Periodic minorants for the fluxonium potential 0.25φ² − cos φ

A Josephson junction shunted by an inductor, at zero flux, has H = 4n² + V in units of its charging energy, with V = 0.25φ² − cos φ. Here n = −i d/dφ, and φ runs over the whole line. Bound the two lowest levels, E₀ and E₁.

Bounds, including those on π² and E₁ − E₀, are rounded outwards (lower ones down, upper ones up). Gaps come from the printed numbers.

Replacing the cosine by −1 leaves an oscillator of frequency 2, so E₀ ≥ 0 and E₁ ≥ 2.00. To do better, take a whole number M, put z = cos(φ/M), and keep the first J of the positive terms in φ² = M²[2(1 − z) + (1/3)(1 − z)² + (4/45)(1 − z)³ + …], for |φ| ≤ πM. Neumann cuts at ±πM only lower the levels, so in each parity the lesser of the inner level and the least V outside is a lower bound. With M = 2, V > 8.8 outside, as π² > 9.8, and J = 1 gives V ≥ −2z² − 2z + 3 inside. The inner problem's lowest even and odd states ψ have the sign of a factor G, so μₜ = ∫zᵗGψ dφ are moments of a positive measure (Handy and Bessis). Write (H − E)Gh(z) = GR, with primes for d/dz. Then ∫GRψ dφ = 0 is their recursion.
For E₀, with G = 1 and μ₀ = 1:
  R = (z² − 1)h″ + zh′ + (−2z² − 2z + 3 − E)h
  −2μₜ₊₂ − 2μₜ₊₁ + [(t² + 3) − E]μₜ − t(t − 1)μₜ₋₂ = 0
  μ₂ = 1.5 − 0.5E − μ₁
  μ₃ = −1.5 + 0.5E + 3μ₁ − 0.5Eμ₁
  μ₄ = 5.75 − 3E + 0.25E² − 6.5μ₁ + Eμ₁
At E = 0.49,
  h = z⁴ + 2z³ + 4z² + 5z + 3.42
  h′ = 4z³ + 6z² + 8z + 5
  h″ = 12z² + 12z + 8
  R = −2z⁶ − 6z⁵ + 6.51z⁴ + 5.02z³ − 2.8z² − 1.29z + 0.5842
R is positive for −1 < z < 1. As h > 0 too, the local energy E + R/h exceeds E, and E₀ > 0.49 (Barta).
For E₁, with G = sin(φ/4) and μ₀ = 1:
  R = (z² − 1)h″ + (2z + 1)h′ + (−2z² − 2z + 3.25 − E)h
  −2μₜ₊₂ − 2μₜ₊₁ + [0.25(4t² + 4t + 13) − E]μₜ + tμₜ₋₁ − t(t − 1)μₜ₋₂ = 0
  μ₂ = 1.625 − 0.5E − μ₁
  μ₃ = −1.125 + 0.5E + 3.625μ₁ − 0.5Eμ₁
  μ₄ = (489 − 232E + 16E² − 464μ₁ + 64Eμ₁)/64
At E = 2.82,
  h = z⁴ + 3z³ + 6.6z² + 9.4z + 9.8
  h′ = 4z³ + 9z² + 13.2z + 9.4
  h″ = 12z² + 18z + 13.2
  R = −2z⁶ − 8z⁵ + 1.23z⁴ + 9.29z³ + 1.038z² − 1.558z + 0.414
R is positive for −1 < z < 1, with minimum 0.17 at z ≈ −0.785. Also h > 0, so E₁ > 2.82.

The table has the best bounds found for other M and J too, each with an exactly checked h. Diagonalization guides the choice of M, E and the highest moment, and the times leave out the lower orders run first. The gap is from E₀'s lower bound to its best upper bound, which is given below, relative to E₁ − E₀ ≈ 2.76.

M | J | highest moment in either parity | E₀ ≥ | E₁ ≥ | gap | seconds
2 | 1 | 12 | 0.525 | 2.88 | 0.014 | 0.2
2 | 2 | 12 | 0.5543 | 3.17 | 0.0032 | 0.2
3 | 1 | 16 | 0.547 | 3.19 | 0.0058 | 0.2
3 | 3 | 16 | 0.56266 | 3.3138 | 1.2×10⁻⁴ | 0.3
4 | 4 | 24 | 0.562988 | 3.31910 | 4.3×10⁻⁶ | 0.5
5 | 8 | 32 | 0.5629998902 | 3.31935696 | 2.2×10⁻⁹ | 2

For M = 3 and J = 3 the potential is −4.2z³ + 1.35z² − 3.6z + 5.45. Moments up to z⁴, z⁸, z¹² and z¹⁶ give E₀ ≥ −0.8, 0.510, 0.56238 and 0.56266.

From above, a Gaussian of variance v, and φ times it, have the energies
  1/v + 0.25v − exp(−0.5v)
  3/v + 0.75v − (1 − v) exp(−0.5v)

oscillator states of each parity | v | E₀ ≤ | E₁ ≤
1 | 1.4 | 0.5678 | 3.392
4 | 1.4 | 0.563017 | 3.31948
12 | 1.4 | 0.5629998962 | 3.31935712
45 | 0.8 | 0.5629998964 | 3.31935712

So the best bounds put the transition energy E₁ − E₀ in [2.756357063, 2.756357230].